Choosing moments to bound the energy of the cation of maleimide in the Hubbard model

The neutral parent is C₄H₃NO₂, with the SMILES O=C1C=CC(=O)N1. Its seven heavy atoms, numbered in that order, have one π orbital each, and the seven bonds are 1–2–3–4–5–6, 2–7 and 5–7. The Hamiltonian is H = −t Σ hᵢⱼ + Σ εᵢnᵢ + U Σ nᵢ↑nᵢ↓, where hᵢⱼ = Σσ (c†ᵢσ cⱼσ + h.c.) hops along a bond. Here t = 1 and U = 8, so energies are in units of t. The site energy εᵢ is −1 on oxygens 1 and 6, −5.5 on nitrogen 7, and 0 elsewhere.

E₀ is the lowest energy of this finite lattice model with seven π electrons. Which of 12 families of constraints raise a lower bound on it most?

Bounds are rounded outwards (lower ones down, upper ones up). Unless stated otherwise, gaps and percentages come from the printed numbers.

The Hückel levels are −5.8666, −1.8386, −1.7321, −1, 0, 1.2052 and 1.7321, so seven free electrons leave an open shell, with one in the orbital at −1, at a total of −19.87. With the interaction, the best determinant found gives E₀ ≤ −9.3371, and a Lanczos vector of spin 1/2 over 1225 determinants gives E₀ ≤ −10.0822. Their difference, 0.7451, serves as the correlation energy.

A ground state chosen with total Sᶻ = ½ makes the matrix ⟨A†B⟩ positive semidefinite for A, B in any list of operators, and has ⟨A†(Σnᵢ − 7)⟩ = ⟨A†(Sᶻ − ½)⟩ = 0, so the least ⟨H⟩ under these conditions is a lower bound. The first list has 1, cᵢσ, nᵢ, nᵢ↑nᵢ↓, cᵢ↑cᵢ↓, the spins Sᵢ and their adjoints. Averaging over the symmetry (1↔6, 2↔5, 3↔4) leaves 159 unknown moments, and the bound is −15.7776. No state has the optimal moments found. They make atom 2 empty, single and double with probabilities p₀ = 0.000, p₁ = 1.000 and p₂ = 0.000, for which Cauchy–Schwarz limits √(⟨h₁₂⟩² + ⟨h₂₃⟩² + ⟨h₂₇⟩²) to √(8p₁)(√p₀ + √p₂) = 0.00, yet they have √(1.459² + 0.792² + 1.045²) = 1.96.

At atom 2 the equations of motion are
  [c₂↑, H] = −c₁↑ − c₃↑ − c₇↑ + 8n₂↓c₂↑,
  [n₂↓c₂↑, H] = 8n₂↓c₂↑ − (n₂↓c₁↑ − S⁻₂c₁↓ + c†₁↓c₂↑c₂↓) − (n₂↓c₃↑ − S⁻₂c₃↓ + c†₃↓c₂↑c₂↓) − (n₂↓c₇↑ − S⁻₂c₇↓ + c†₇↓c₂↑c₂↓).
They suggest some of these 12 candidates, each taken together with adjoints, spin-rotated images and i ↔ j:
- Hubbard operators: nᵢ↓cᵢ↑ on the 7 atoms
- bond hops: c†ᵢσ cⱼσ′ on the 7 bonds
- bond pairs: cᵢσ cⱼσ′ on the 7 bonds
- spin-dressed electrons: Sᶻᵢcⱼ↑ + S⁻ᵢcⱼ↓ on the 7 bonds
- charge-dressed electrons: nᵢcⱼ↑ on the 7 bonds
- pair-dressed holes: c†ⱼ↓cᵢ↑cᵢ↓ on the 7 bonds
- spin-3/2 operators: S⁺ᵢcⱼ↓ on the 7 bonds
- distant spin dressings: Sᶻᵢcₖ↑ + S⁻ᵢcₖ↓ on the 9 pairs i, k two bonds apart
- distant pair dressings: c†ₖ↓cᵢ↑cᵢ↓ on the 9 pairs i, k two bonds apart
- two-site density matrices: ρ ⪰ 0 on the 7 bonds
- three-site density matrices: ρ ⪰ 0 on the 9 connected triples
- stationarity conditions: ⟨[H, A†B]⟩ = 0, true of any eigenstate, for A and B of the form cᵢ↑ or nᵢ↓cᵢ↑

Each round tries every candidate left. The table gives the share of the remaining gap that it closes, and the best is kept. A row ends when its family is kept. We stop after six rounds. Figures for sets whose bounds aren't printed use unrounded values.

candidate | round 1 | round 2 | round 3 | round 4 | round 5 | round 6
Hubbard operators | 86% | 34% | 58%
bond hops | 81% | 38% | 33% | 2% | 1% | 1%
bond pairs | 71% | 33% | 35% | 1% | 1% | 0.3%
spin-dressed electrons | <0.1% | 40%
charge-dressed electrons | 66% | 5% | 9% | 8% | 11% | 13%
pair-dressed holes | 61% | 1% | 5% | 11% | 13%
spin-3/2 operators | <0.1% | 8% | 1% | 3% | 5% | 5%
distant spin dressings | <0.1% | 9% | 13% | 32%
distant pair dressings | 5% | 0% | 5% | 5% | 9% | 14%
two-site density matrices | 60% | 0% | 0% | 0% | 0% | 0%
three-site density matrices | 88%
stationarity conditions | 0% | 12% | 12% | 7% | 5% | 5%

round | added | moments | largest block | seconds for the kept set | E₀ ≥ | gap/correlation energy
1 | three-site density matrices | 965 | 11 | 2.5 | −10.7889 | 95%
2 | spin-dressed electrons | 1051 | 11 | 2.9 | −10.5093 | 57%
3 | Hubbard operators | 1101 | 15 | 3.8 | −10.2622 | 24%
4 | distant spin dressings | 1553 | 24 | 8.3 | −10.2039 | 16%
5 | pair-dressed holes | 1898 | 31 | 11 | −10.1881 | 14%
6 | distant pair dressings | 2505 | 40 | 18 | −10.1729 | 12%

The spin-dressed electrons work together with the three-site density matrices: they raise the bound by under 0.001 in round 1, but by 0.2796 in round 2. Once the three-site density matrices are in, the gain from Hubbard operators falls from 4.909 to 0.243. Leaving one family out of the final set multiplies its gap by 1.26 (three-site density matrices), 2.8 (spin-dressed electrons), 3.3 (Hubbard operators), 1.62 (distant spin dressings), 1.22 (pair-dressed holes) and 1.17 (distant pair dressings).

Here are some uncertified moments of the optima found, beside the symmetry-averaged trial state's.

moment | round 1 | round 2 | round 6 | trial state
⟨n₁⟩ | 1.000 | 0.996 | 0.998 | 0.998
⟨n₂⟩ | 0.910 | 0.910 | 0.902 | 0.900
⟨n₃⟩ | 0.979 | 0.982 | 0.977 | 0.982
⟨n₇⟩ | 1.223 | 1.222 | 1.246 | 1.240
⟨n₁↑n₁↓⟩ | 0.031 | 0.023 | 0.022 | 0.023
⟨n₂↑n₂↓⟩ | 0.044 | 0.033 | 0.033 | 0.031
⟨n₃↑n₃↓⟩ | 0.049 | 0.044 | 0.035 | 0.035
⟨n₇↑n₇↓⟩ | 0.242 | 0.237 | 0.256 | 0.250
⟨h₁₂⟩ | 0.775 | 0.645 | 0.658 | 0.673
⟨h₂₃⟩ | 0.812 | 0.655 | 0.485 | 0.399
⟨h₂₇⟩ | 0.976 | 0.914 | 0.842 | 0.828
⟨h₃₄⟩ | 0.851 | 0.872 | 0.841 | 0.888
⟨S₁·S₂⟩ | −0.412 | −0.333 | −0.394 | −0.416
⟨S₂·S₃⟩ | −0.352 | −0.241 | −0.152 | −0.090
⟨S₂·S₇⟩ | −0.340 | −0.323 | −0.307 | −0.297
⟨S₃·S₄⟩ | −0.452 | −0.519 | −0.556 | −0.627

With the multipliers checked in interval arithmetic, the families kept give −10.1729 ≤ E₀ ≤ −10.0822.